A moment bootstrap for the spinless t–V model on the Bernal bilayer of honeycomb lattices at n = 1/4

Spinless fermions move on an infinite two-dimensional lattice with sites A, B, C and D in each cell. Each cell's bonds, with the far end's cell offset in brackets, are of two types:
  α (in the layers): A–B, C–D, B–A(1,0), D–C(1,0), B–A(0,1), D–C(0,1), with t = 1, V = 2
  β (between the layers): B–C, with t = 0.25, V = 0.5
Coordination numbers are 3 for A and D, and 4 for B and C.

  H = Σ_bonds [−t T_ij + V n_i n_j],

with T_ij = c†_i c_j + h.c. and n_i = c†_i c_i. There are n = 1/4 fermions per site, or 1 per cell, and e is the ground-state energy per site. Which families of operators raise the lower bound on e most?

Bounds on e are rounded outwards (lower ones down, upper ones up). Gaps and percentages come from the rounded bounds.

For any operators O_a, the matrix ⟨O_a† O_b⟩ is positive semidefinite. The expectation values (moments) of a ground state averaged over the symmetries of H obey this. So the least energy of all symmetric moments that do, and that have the given density, is a lower bound, which a sum of squares certifies. Sites are named by position, so B10 is site B of cell (1,0). The equations of motion
  [c(A11), H] = −[c(B01) + c(B10) + c(B11)] + 2 [n(B01) + n(B10) + n(B11)] c(A11),
  [c(B00), H] = −[c(A00) + c(A01) + c(A10)] − 0.25 c(C00) + 2 [n(A00) + n(A01) + n(A10)] c(B00) + 0.5 n(C00) c(B00)
suggest which O to try.

Positive density matrices on single bonds, kept throughout, give e ≥ −0.7820. At that optimum the amplitudes g = ⟨c†_i c_j⟩ around site B have Σg² = 3 × 0.250² + 0.260² ≈ 0.255, above Pauli's limit ⟨n⟩(1 − ⟨n⟩) = 0.2604 × 0.7396 ≈ 0.193. Operators are taken from windows: those of radius 0 to 4, counted in bonds, around the sites B00 C00 hold 2, 8, 20, 38 and 62 sites. Taking as O every c_i and c†_i in the largest window gives −0.5642. With windows of radius 0, 1, 2, 3 and 4 this bound is −0.7820, −0.7517, −0.5956, −0.5748 and −0.5642.

Upper bounds come from trial states. Uncorrelated sites, filled at random, have energy 25/128. A Hartree–Fock state with about equal densities on equivalent sites gives e ≤ −0.4530. Separate strips holding 19/21 of the bonds, in matrix-product states of bond dimension 50, give e ≤ −0.4332. A gap is the distance from a lower bound to −0.4530, relative to the energy 25/128 + 0.4530 ≈ 0.6483 gained over the uncorrelated sites.

Each round now tries every remaining family and keeps the best. One-site operators fill the window of radius 4, and the others that of radius 3, which has 49 bonds. Here a pair i, j is a bond; a triple i, j, k is any three connected sites; l is two bonds from i; ñ_i = n_i − ½. Adjoints are included. The 6-site ρ is the density matrix of the sites B00 C00 D00 A01 B01 C01. A ground state also has ⟨[H, O]⟩ = 0, which is tried for number-conserving O of low degree whose equation needs no new moments. Each entry is the rise of the rounded lower bound, in percent of the distance 0.1112 from −0.5642 to the upper bound, and 0 stands for anything under 0.05.
family | new moments at first | round 1 | round 2 | round 3 | round 4 | round 5
{n_i, c†_i c_j} | 238 | 0 | 0.7 | kept | kept | kept
c_i c_j | 54 | 0 | 0 | 0 | 0 | 0
ñ_i c_j | 347 | 28.7 | kept | kept | kept | kept
ñ_i ñ_j | 54 | 0 | 0 | 0.3 | 0.3 | 0.3
c_i c_j c_k | 277 | 0 | 0 | 0 | 0 | 0
c_i c_l | 263 | 0 | 0 | 0 | 0 | 0
6-site ρ | 145 | 0 | 0.7 | 0.7 | kept | kept
⟨[H, O]⟩ = 0 | 0 | no equations | 0.4 | 0.4 | 0.3 | kept
Once ñ_i c_j is in, the gain from 6-site ρ grows from 0% to 0.7%. Once ñ_i c_j is in, the gain from {n_i, c†_i c_j} grows from 0% to 0.7%.

In the ladder each row adds to those above it. The last columns are some uncertified means at one optimum. Sums and limits use their unrounded values.
added | moments | largest matrix | seconds for this solve alone | lower bound | gap | T_ij on α | n_i n_j on α | T_ij on β | n_i n_j on β | Σg² | Pauli's limit
bonds only | 6 | 2 | <0.1 | −0.7820 | 51% | 0.500 | 0.000 | 0.521 | 0.000 | 0.255 | 0.193
c_i | 58 | 62 | 0.1 | −0.5642 | 17% | 0.373 | 0.000 | 0.076 | 0.000 | 0.106 | 0.188
ñ_i c_j | 405 | 160 | 2 | −0.5323 | 12% | 0.360 | 0.003 | 0.072 | 0.024 | 0.098 | 0.184
{n_i, c†_i c_j} | 633 | 161 | 4 | −0.5315 | 12% | 0.360 | 0.003 | 0.074 | 0.027 | 0.098 | 0.185
6-site ρ | 738 | 161 | 4 | −0.5307 | 12% | 0.360 | 0.003 | 0.070 | 0.033 | 0.098 | 0.184
⟨[H, O]⟩ = 0 | 738 | 161 | 6 | −0.5304 | 12% | 0.360 | 0.003 | 0.071 | 0.034 | 0.098 | 0.186
ñ_i ñ_j | 934 | 210 | 9 | −0.5301 | 12% | 0.360 | 0.003 | 0.070 | 0.035 | 0.098 | 0.186
all the others at once | 1633 | 210 | 17 | −0.5301 | 12% | 0.360 | 0.003 | 0.070 | 0.035 | 0.098 | 0.186

From the bound −0.5301 after round 5, leaving out c_i costs 0.0826; ñ_i c_j costs 0.0300; {n_i, c†_i c_j} costs 0.0011; 6-site ρ costs 0.0008; ⟨[H, O]⟩ = 0 costs 0.0003; ñ_i ñ_j costs 0.0003.

The gap 0.0771 of the best bound splits among the terms of H by the difference of their uncertified means:
term | coefficient per site | mean in the bound | in the best trial state | part of the gap
T_ij on α bonds | −1.5 | 0.360 | 0.363 | −0.005
n_i n_j on α bonds | 3 | 0.003 | 0.029 | 0.078
T_ij on β bonds | −0.0625 | 0.070 | 0.059 | 0.001
n_i n_j on β bonds | 0.125 | 0.035 | 0.058 | 0.003

Result: −0.5301 ≤ e ≤ −0.4530, a gap of 12%.